Densest packings on the triangular lattice that avoid given separations

The infinite triangular lattice consists of the integer points (x, y), with metric R² = x² + xy + y². Each site has an occupation n = 0 or 1. Pairs fall into symmetry classes, and no two particles may form a pair of an excluded class.

class | R² | example | pairs per site
2 | 3 | (0,0) to (1,1) | 3
4 | 7 | (0,0) to (2,1) | 6
6 | 12 | (0,0) to (2,2) | 3
7 | 13 | (0,0) to (3,1) | 6
9 | 19 | (0,0) to (3,2) | 6

Bound the greatest density θ of this hard-core gas, over all configurations, when the excluded classes are {2, 4, 6}, {2, 4, 6, 7} or {2, 4, 6, 7, 9}.

An inequality that holds in every state of a small cluster can be averaged over all the cluster's symmetry images. That makes it a linear constraint on θ = ⟨n⟩ and on each class's P = ⟨nᵢnⱼ⟩ in any configuration, periodic or not. Below, a, b, c, … are the values on a cluster's sites, in order, and brackets give the classes of their pairs.

Excluding {2, 4, 6}.
On the pair a (0,0), b (1,1) [excluded], ⟨(1−a)(1−b)⟩ = 1 − 2θ ≥ 0. Hence θ ≤ 1/2.
On the equilateral triangle a (2,0), b (0,1), c (1,2) [all pairs excluded], only one particle fits, so 1 − 3θ ≥ 0. Hence θ ≤ 1/3.
On the centred triangle a (1,−1), b (−1,0), c (0,0), d (0,1) [ab, ad, bd excluded; ac, bc, cd in a further class 1, with R² = 1], the integer N = a+b−c+d has ⟨N⟩ = 2θ and ⟨N²⟩ = 4θ − 6P₁, so N(N−1) ≥ 0 gives θ − 3P₁ ≥ 0. On a (2,−2), b (1,−1), c (−2,0), d (−1,0), e (0,1), f (0,2) [ac, ad, ae, af, bc, bd, be, bf, ce, cf, de, df excluded; ab, cd, ef in 1], N = a+b+c+d+e+f has ⟨N⟩ = 6θ and ⟨N²⟩ = 6θ + 6P₁, so (N−1)(N−2) ≥ 0 gives 1 − 6θ + 3P₁ ≥ 0. Adding these two cancels P₁ and leaves 1 − 5θ ≥ 0. Hence θ ≤ 1/5.
With particles only where y ≡ 0 mod 5 (5-site cell), θ = 1/5 is attained.

Excluding {2, 4, 6, 7}. The bound θ ≤ 1/5 still holds.
With the same packing, θ = 1/5 is attained.

Excluding {2, 4, 6, 7, 9}.
On a (1,−2), b (1,−1), c (0,0), d (2,0), e (4,0), f (0,1), g (2,1), k (3,1), l (−1,2), m (1,2), o (−1,3), add these lines, whose means follow the arrows:
  −(a + b + e + k + l + o) → −6θ
  ab + ek + lo − (cf + dg + gm) → 0, in class 1
Over 33 allowed states the least sum is −1, so 1 − 6θ ≥ 0. Hence θ ≤ 1/6.
With particles only where y ≡ 0 mod 6 (6-site cell), θ = 1/6 is attained.

excluded classes | sites in the largest cluster that the bound uses | upper bound | packing's density | gap relative to that density
{2, 4, 6} | 6 | 1/5 | 1/5 | 0
{2, 4, 6, 7} | 6 | 1/5 | 1/5 | 0
{2, 4, 6, 7, 9} | 11 | 1/6 | 1/6 | 0